Frustrating spins 1 on a wheel of 8 with spokes to alternate sites

All 9 sites have spin s = 1. H = Σ J Sᵢ·Sⱼ over 12 bonds:
J = 4 on 1–2, 1–8, 2–3, 3–4, 4–5, 5–6, 6–7, 7–8
J = −1 on 1–9, 3–9, 5–9
J = x on 7–9
As x rises from 0, bound the first point x* at which the ground state's total spin changes.

Bounds are rounded outwards (lower ones down, upper ones up), and the intercepts and slopes of the states' lines are rounded up.

Write H = A + xB. For x ≤ 0, Lieb–Mattis applies to the sublattices {1,3,5,7,9} and {2,4,6,8}, of spins 5×1 = 5 and 4×1 = 4, so S = 1. Let E be the lowest energy with S = 1, and F that of the other 9 sectors. Certified diagonalization (0.5 s) gives, at x = 0:
S | multiplets | energy ≥ | slope ⟨B⟩ ≤
0 | 232 | −42.491 | −0.714
1 | 603 | −46.957 | 0.719
2 | 750 | −44.309 | 0.566
3 | 672 | −39.769 | 0.512
4 | 468 | −33.080 | 0.548
The 5 sectors left out have energy ≥ −24.378.

Split B into solvable pieces:
  S₇·S₉ ≥ −1×(1 + 1) = −2
So B ≥ −2. By Weyl, F ≥ −44.309 − 2x while E's state at x = 0 gives E ≤ −46.956 + 0.719x, so x* ≥ 2.647/2.719 ≥ 0.973.

E and F are concave, so they lie above their chords and below their states' lines ⟨A⟩ + x⟨B⟩. The spin holds while one of E's lines is under F's chords, and has changed once one of F's lines is under E's chords.
x = 2: E ≥ −46.129 with line −45.887 − 0.12x, and F ≥ −44.254 (S = 0) with line −42.29 − 0.981x.
  [0, 2] is safe: at worst, where two of E's lines meet at 1.069/0.839, −46.039 < −44.274.

So S = 1 for every x up to 2, and x* is larger, if it exists. Classical spins start to cant near 1.65. Further diagonalization finds a ground state with S = 1 at x = 3, 5 and 10.